Lowest level of a quantum-well structure with 250 meV barriers

In this cross-section the outer rectangles reach to infinity. The inner columns are 3, 6 and 6 nm wide, and the inner rows, from the top, 8 and 3 nm high.

  1   [2]   3   [4]   5
  6   [7]  [8]  [9] [10]
[11] [12] [13] [14]  15
 16   17   18   19   20

Brackets mark the well material, with V = 0 and effective mass m = 0.067. Elsewhere V = 250 meV and m = 0.092. Bound the lowest level E of −∇·c∇ + V in the plane, where c = (38.1/m) meV·nm², and its binding energy below the continuum of the quantum wells. Then bound the probabilities of some well-occupied rectangles.

Bounds, including those on the binding energy and probabilities, are rounded outwards (lower ones down, upper ones up). Gaps, binding energies and the probabilities' ranges come from the printed bounds.

In meV and nm, c = 568.7 in the well and 414.1 outside. Motion along any one column or row costs at least that line's one-dimensional lowest level ε.

line | well widths | ε ≥
column 1, 6, 11, 16 | 3 nm | 125.4
column 2, 7, 12, 17 | unbounded | 0
column 3, 8, 13, 18 | 11 nm | 26.4
column 4, 9, 14, 19 | unbounded | 0
column 5, 10, 15, 20 | 8 nm | 41.9
row 1, 2, 3, 4, 5 | 3 nm and 6 nm | 61
row 6, 7, 8, 9, 10 | unbounded | 0
row 11, 12, 13, 14, 15 | unbounded | 0
row 16, 17, 18, 19, 20 | no well | 250

The outermost lines put the continuum's edge between 41.9496 and 41.9497. With ε as the potential along the other axis, and the smaller c throughout, the adiabatic bound is E ≥ 20.0 by columns and 18.0 by rows. Hard walls around a 15×11 nm rectangle give E ≤ 568.7×346π²/27225 ≤ 71.4, too high to show binding.

Hersch's method gives each shared border its own number p, and adds p∫ψ² over that border to the energy on one side and −p∫ψ² on the other, which changes nothing in total. Each rectangle then separates into intervals with these Robin coefficients at their ends (c∂ψ/∂n + pψ = 0), and E is at least the lowest rectangle's level. The table gives each interval's two coefficients and its ground state, with rounded constants and coordinates measured within the rectangle, and adds up the exact levels, each rounded down.

rectangle | x ends: ground state | y ends: ground state | level ≥
1 | (open, −290): exp(0.700x) | (−76, open): exp(−0.184y) | 250 − 203.1 − 14.0 = 32.9
2 | (290, 124): cos(0.440x − 0.86) | (−210, open): exp(−0.369y) | 109.9 − 77.6 = 32.3
3 | (−124, −200): cosh(0.494x − 0.70) | (−220, open): exp(−0.531y) | 250 − 101.0 − 116.9 = 32.1
4 | (200, 188): cos(0.289x − 0.88) | (−94, open): exp(−0.165y) | 47.5 − 15.6 = 31.9
5 | (−188, open): exp(−0.454x) | (−234, open): exp(−0.565y) | 250 − 85.4 − 132.3 = 32.3
6 | (open, −296): exp(0.715x) | (−54, 76): sinh(0.124(8−y) + 0.82) | 250 − 211.6 − 6.4 = 32.0
7 | (296, −100): sin(0.132x + 0.25) | (60, 210): sin(0.197(8−y) + 0.49) | 9.8 + 22.0 = 31.8
8 | (100, −24): sin(0.108x + 0.55) | (82, 220): sin(0.210(8−y) + 0.50) | 6.6 + 24.9 = 31.5
9 | (24, 62): cos(0.150x − 0.27) | (92, 94): cos(0.183y − 0.73) | 12.8 + 18.9 = 31.7
10 | (−62, open): exp(−0.109x) | (272, 234): sin(0.260y + 0.50) | −6.8 + 38.4 = 31.6
11 | (open, −172): exp(0.302x) | (282, 54): cos(0.384y − 0.91) | −52.1 + 84.0 = 31.9
12 | (172, −92): sinh(0.0423x + 0.14) | (298, −60): sin(0.242y + 0.43) | −1.1 + 33.3 = 32.2
13 | (92, −6): cos(0.134x − 0.88) | (304, −82): sin(0.195y + 0.35) | 10.1 + 21.5 = 31.6
14 | (6, 126): cos(0.165x − 0.064) | (312, −92): sin(0.170y + 0.30) | 15.5 + 16.3 = 31.8
15 | (−126, open): exp(−0.304x) | (236, −272): cosh(0.659y + 1.3) | 250 − 38.4 − 179.7 = 31.9
16 | (open, −102): exp(0.246x) | (open, −282): exp(0.681y) | 250 − 25.2 − 192.1 = 32.7
17 | (102, −62): sinh(0.0653x + 0.27) | (open, −298): exp(0.720y) | 250 − 1.8 − 214.5 = 33.7
18 | (62, −10): cos(0.117x − 0.91) | (open, −304): exp(0.734y) | 250 + 5.6 − 223.2 = 32.4
19 | (10, 184): sin(0.208(6−x) + 0.44) | (open, −312): exp(0.753y) | 250 + 17.9 − 235.1 = 32.8
20 | (−184, open): exp(−0.444x) | (open, −236): exp(0.570y) | 250 − 81.8 − 134.5 = 33.7

Hence E ≥ 31.5, set by rectangle 8. Subdividing tightens this. Each row below uses the optimal p on its grid for the lower bound, and Rayleigh–Ritz with piecewise biquadratic functions for the upper one. Those end in exponential tails.

parts per inner side | per open side | numbers p | lower | upper | gap/binding | time
1 | 1 | 31 | 31.78 | 35.43 | 41% | 9 ms
2 | 2 | 142 | 32.61 | 33.13 | 5.8% | 30 ms
4 | 4 | 604 | 32.83 | 32.96 | 1.4% | 70 ms
8 | 8 | 2488 | 32.916 | 32.947 | 0.34% | 0.3 s
16 | 17 | 10676 | 32.9379 | 32.9458 | 0.088% | 1.9 s

It binds by 9.0038 to 9.0118 meV (the table divides by the first), where the adiabatic bound allows 22.0 and the certificate 10.5.

Add a potential ±v where the ground state has probability P. As a trial state it gives E(±v) ≤ E ± vP, so with E ≤ 32.9458, Hersch's lower bounds on E(+v) and E(−v) confine P.

place | v | E(+v) ≥ | E(−v) ≥ | proved range of P | best trial state
9 | 2 | 33.6122 | 32.2013 | 33.3% to 37.3% | 35.3%
8 | 2 | 33.3964 | 32.4110 | 22.5% to 26.8% | 24.6%
10 | 2 | 33.2373 | 32.5540 | 14.5% to 19.6% | 17.0%
4 | 2 | 33.0342 | 32.7911 | 4.4% to 7.8% | 6.0%
the barrier | 5 | 33.0829 | 32.7452 | 2.7% to 4.1% | 3.4%